Pairing of 18 active spin-½ fermions in momentum shells of a periodic cube: quasi-spin bounds

The model keeps four levels at ε = 0, 1, 2, 3 (in model units), with room for Ω = 1, 6, 12, 8 time-reversed pairs. All 18 spin-½ fermions are paired (seniority 0). With p_j pairs in level j, and S₊ = Σ S_j₊ creating a pair in any state,
H = 2 p₂ + 4 p₃ + 6 p₄ − G S₊S₋, G = 0.1.
Bound the lowest energy E in this sector.

Bounds are rounded outwards (lower ones down, upper ones up), and the terms that go into them to the safe side. Gaps come from the printed numbers, unless stated otherwise.

The levels are quasi-spins 1/2, 3, 6, 4, with S_j₊S_j₋ = p_j(Ω_j − p_j + 1). The Fermi sea p = (1, 6, 2, 0) gives E ≤ 20 − 0.1·(1·1 + 6·1 + 2·11) = 17.1. The total quasi-spin is ≤ 27/2, so its Casimir gives S₊S₋ ≤ 9·19 = 171 and E ≥ 20 − 0.1·171 = 2.9. The state φ that attains 171 fills each level to 1/3, and has energy (1/3)·108 − 17.1 ≤ 18.90.

Pair vibrations (RPA). Close the lowest two levels, with seven pairs and energy 12. Let b = S_j₋/√Ω_j above and S_j₊/√Ω_j below. Then b†b is at most the number of excitations and [b, b†] ≤ 1, so Bogoliubov's sum of squares for true bosons, if stable, still bounds H from below. Give the bosons the coupling 0.047, and bound the other 0.053 of G by the Casimir. The modes solve
1/z + 6/(z − 2) + 12/(4 − z) + 8/(6 − z) = 1/0.047.
At z = 3.037 the left side is at most 0.3293 + 5.7860 + 12.4611 + 2.7000 < 1/0.047, so this chemical potential is stable, and the roots below that are ≤ 0.051 and 2.604. Their shifts from the closed levels give the zero-point energy, and the two extra pairs count at the chemical potential, so E ≥ 12 + 2·3.037 − (0.051 − 0) − (2.604 − 2) − 0.053·171 ≥ 8.35.

Cauchy–Schwarz. With weights w = 0.08, 0.27, 0.43, 0.22 of sum 1, S₊S₋ ≤ Σ S_j₊S_j₋/w_j, so H ≥ Σ f_j(p_j) with convex f_j:
f₁ = −(0.1/0.08) p(2 − p), increments −1.25
f₂ = 2 p − (0.1/0.27) p(7 − p), increments −0.22, 0.52, 1.26, 2.00, 2.74, 3.48
f₃ = 4 p − (0.1/0.43) p(13 − p), increments 1.21, 1.67, 2.14, 2.60, …, 6.33
f₄ = 6 p − (0.1/0.22) p(9 − p), increments 2.36, 3.27, 4.18, 5.09, 6.00, 6.91, 7.82, 8.73
The 9 smallest increments end at 2.36 (next: 2.60) and give p = (1, 4, 3, 1), so E ≥ −1.25 + 3.555 + 5.023 + 2.363 ≥ 9.69.

Two-level pieces. Write H as a sum of three pieces, each with one step of the spectrum and a share of G, so that E is at least the sum of their minima. With q pairs above level k, a piece is tridiagonal in q, for two quasi-spins that Perron–Frobenius makes maximal.
k | piece | quasi-spins | q | lowest ≥
1 | 2 q − 0.001 S₊S₋ | 1/2, 13 | 8 to 9 | 15.846
2 | 2 q − 0.067 S₊S₋ | 7/2, 10 | 2 to 9 | −1.102
3 | 2 q − 0.032 S₊S₋ | 19/2, 4 | 0 to 8 | −3.592
Piece 1 has diagonal (15.847, 17.838) and off-diagonal −0.001·(√162). Shifted by −15.846, its pivots are 0.00100, 1.8 > 0.
Piece 2 has diagonal (0.985, 1.578, 2.439, 3.568, 4.965, 6.63, 8.563, 10.764) and off-diagonal −0.067·(√378, √816, √1200, √1440, √1470, √1248, √756). Shifted by 1.102, its pivots are 2.09, 1.87, 1.58, 1.26, 0.930, 0.638, 0.878, 8.0 > 0.
Summing all three, E ≥ 11.15.

Barta. No off-diagonal element of H is positive, so E is at least the least local energy Hψ/ψ of any ψ > 0. With the amplitude Π x_j^p_j on each placement of the 9 pairs, Hψ/ψ = Σ 2ε_j p_j − G[9 + (Σ p_j/x_j)(Σ (Ω_j − p_j) x_j)]. For x = 1, 0.66, 0.28, 0.18, the five lowest of the 90 fillings p and the highest are
(1, 6, 2, 0): 20 − 0.1·(9 + 17.234·4.24) ≥ 11.79
(1, 0, 8, 0): 32 − 0.1·(9 + 29.572·6.52) ≥ 11.81
(0, 0, 9, 0): 36 − 0.1·(9 + 32.143·7.24) ≥ 11.82
(0, 0, 8, 1): 38 − 0.1·(9 + 34.127·7.34) ≥ 12.05
(1, 5, 3, 0): 22 − 0.1·(9 + 19.291·4.62) ≥ 12.18
(0, 4, 0, 5): 38 − 0.1·(9 + 33.839·6.22) ≥ 16.05
So E ≥ 11.79.

The projected BCS state (S₁₊ + 0.52 S₂₊ + 0.21 S₃₊ + 0.11 S₄₊)⁹|0⟩/9! has a squared norm of about 0.000997, the t⁹ coefficient of (1 + t) (1 + 0.2704 t)⁶ (1 + 0.0441 t)¹² (1 + 0.0121 t)⁸. It has ⟨p⟩ ≈ 0.904, 4.25, 3.16, 0.688 and, from unrounded values, Σ 2ε_j⟨p_j⟩ ≤ 25.2615 and ⟨S₊S₋⟩ ≥ 121.9998, so E ≤ 25.2615 − 0.1·121.9998 ≤ 13.062. Barta's least and greatest local energies Hψ/ψ for a converged ψ > 0 (90 components, 10 ms) give 13.049 ≤ E ≤ 13.050, with ⟨p⟩ ≈ 0.905, 4.26, 3.16, 0.675. That upper bound is a gain of 4.05 on the sea, of which this projected state misses 0.30%.

The column G = 0.1 gives the gap from each lower bound above to 13.050, as a share of that gain. The other two use their own gains, and retuned, unrounded bounds.
method | G = 0.025 | G = 0.1 | G = 0.4 | time
Casimir | 2308% | 251% | 34% | <1 ms
bosons | 56% | 116% | 21% | 80 ms
Cauchy–Schwarz | 544% | 83% | 27% | 80 ms
two-level pieces | 281% | 47% | 2.8% | 40 ms
Barta | 211% | 31% | 1.2% | 40 ms